Is there a gap in a qutrit chain with the moves 01 ↔ 02 ↔ 20 and 12 ↔ 22?

Each site of an infinite chain has the states |0⟩, |1⟩, |2⟩, and H = Σhᵢ, where hᵢ acts on 2 consecutive sites as P₁ + P₂ + P₃, with orthogonal projectors on
P₁: |01⟩ − |02⟩ + 2|20⟩
P₂: 2|12⟩ − 3|22⟩
P₃: the span of |10⟩, |11⟩, |21⟩
Bound Δ, the infimum of the positive spectrum over all finite defects and domain walls between zero-energy states.

All bounds are rounded outwards (lower ones down, upper ones up). The percentage width comes from the printed bounds, as does the percentage after “at least”, which is rounded down.

The moves conserve the count N(1) + N(2). Up to period 3, the repeating pattern on which no term acts is 0.

Upper bounds. H maps a finite defect in such patterns only to other shapes and positions of it, and any positive level among these is at least Δ (z is the Bloch phase per step, tried at ±1). A search of hundreds of defects for low levels gave this example:
- …000 1 000… and …000 2 000… form a closed class, which travels in steps of 1. On it 6H = [[7,−1+2z], [−1+2z⁻¹,5−2z−2z⁻¹]]. At z = 1 the lowest level is (4 − √10)/6 ≤ 0.139621.

On 3 sites, h₁+h₂ splits the strings on which it acts into connected classes:
001 002 010 020 200: [[1,−1,0,2,0], [−1,1,0,−2,0], [0,0,7,−1,2], [2,−2,−1,5,−2], [0,0,2,−2,4]]/6, characteristic polynomial x²(x − 1)(18x² − 36x + 13), eigenvalues 0 (×2), (6 − √10)/6, 1, (6 + √10)/6
the 10 strings connected to 011: eigenvalues 0.000979, 0.340, 0.428, 0.660, …
100: 1
110 (and 3 more with this spectrum): 2
112 122 212 222: [[17,−6,0,0], [−6,13,0,−6], [0,0,17,−6], [0,−6,−6,18]]/13, characteristic polynomial (x − 1)(x − 2)(13x² − 26x + 9), eigenvalues (13 − 2√13)/13, 1, (13 + 2√13)/13, 2
121 221: [[17,−6], [−6,22]]/13, eigenvalues 1, 2

A short certificate, checked exactly, is M = 0.8{h₁,h₂} + 0.2{h₂,h₃} + {h₁,h₃} + ΣᵢΣ_P aᵢ(P) Pᵢ ≥ 0, where h = ΣP:
projector | a₁, a₂, a₃ | 1 − Σa
P₁ | 0.43, 0.43, 0.07 | 0.07
P₂, P₃ | 0.2, 0.6, 0.13 | 0.07
The anticommutators have total weight 1 at each distance up to 2, as in H², and farther terms commute and have products ≥ 0. So the translates of M add up to at most H² − 0.07H, and Δ ≥ 0.07.

Lower bounds. Let εₘ be the least nonzero level of m consecutive terms with open ends. Terms more than 1 apart commute, so their products are ≥ 0, and ‖h‖ ≤ 1. Squaring the block and adding its translates, as Knabe did, then gives Δ ≥ (mεₘ − 1)/(m − 1), which no length below makes positive. More flexibly, a semidefinite program makes Σᵢⱼhᵢhⱼ/(m − |i − j|) − γΣhᵢ/m + Y⊗1 − 1⊗Y ≥ 0 on the block, where Y acts on the excited states of m − 1 terms, within each class of strings that they connect. Over all translates Y cancels and only distant products are missing, so H² ≥ γH and Δ ≥ γ.
m | largest matrix | εₘ ≥ | in the class of | unknowns in Y | γ | seconds
2 | 10 | 0.000978 | 011 | 5 | fails (≈ −0.84) | 0.04
3 | 28 | 0.00106 | 0011 | 79 | 0.139620 | 0.1
4 | 76 | 0.00106 | 00011 | – | not run | 0.02
5 | 232 | 0.00106 | 000011 | – | not run | 0.1

What mattered at m = 3. Each version of that inequality is limited by a worst block state (uncertified), whose products at distance 0, 1, … add up to about the best γ, in units of its energy. With Y = 0 it has 2, 53, 45% of its energy on successive terms, whereas Y forces equal shares.
version | % of its energy in the leading parts of h | products by distance | γ
Y = 0 | P₁: 59, P₂: 33, P₃: 8 | 1.000, −1.521, 0.092 | none
no products beyond distance 1 | P₁: 68, P₃: 31, P₂: 1 | 1.000, −0.878 | 0.122
full | P₁: 82, P₃: 18 | 1.000, −0.860, ≈0 | 0.139620

So 0.139620 ≤ Δ ≤ 0.139621, a width of under 0.001% of the upper bound. The level ε₅ ≤ 0.00107, with ≈0, <1, 4, 54, 42% of its energy on successive terms, lies at least 99% below Δ: the ends put it inside the bulk gap.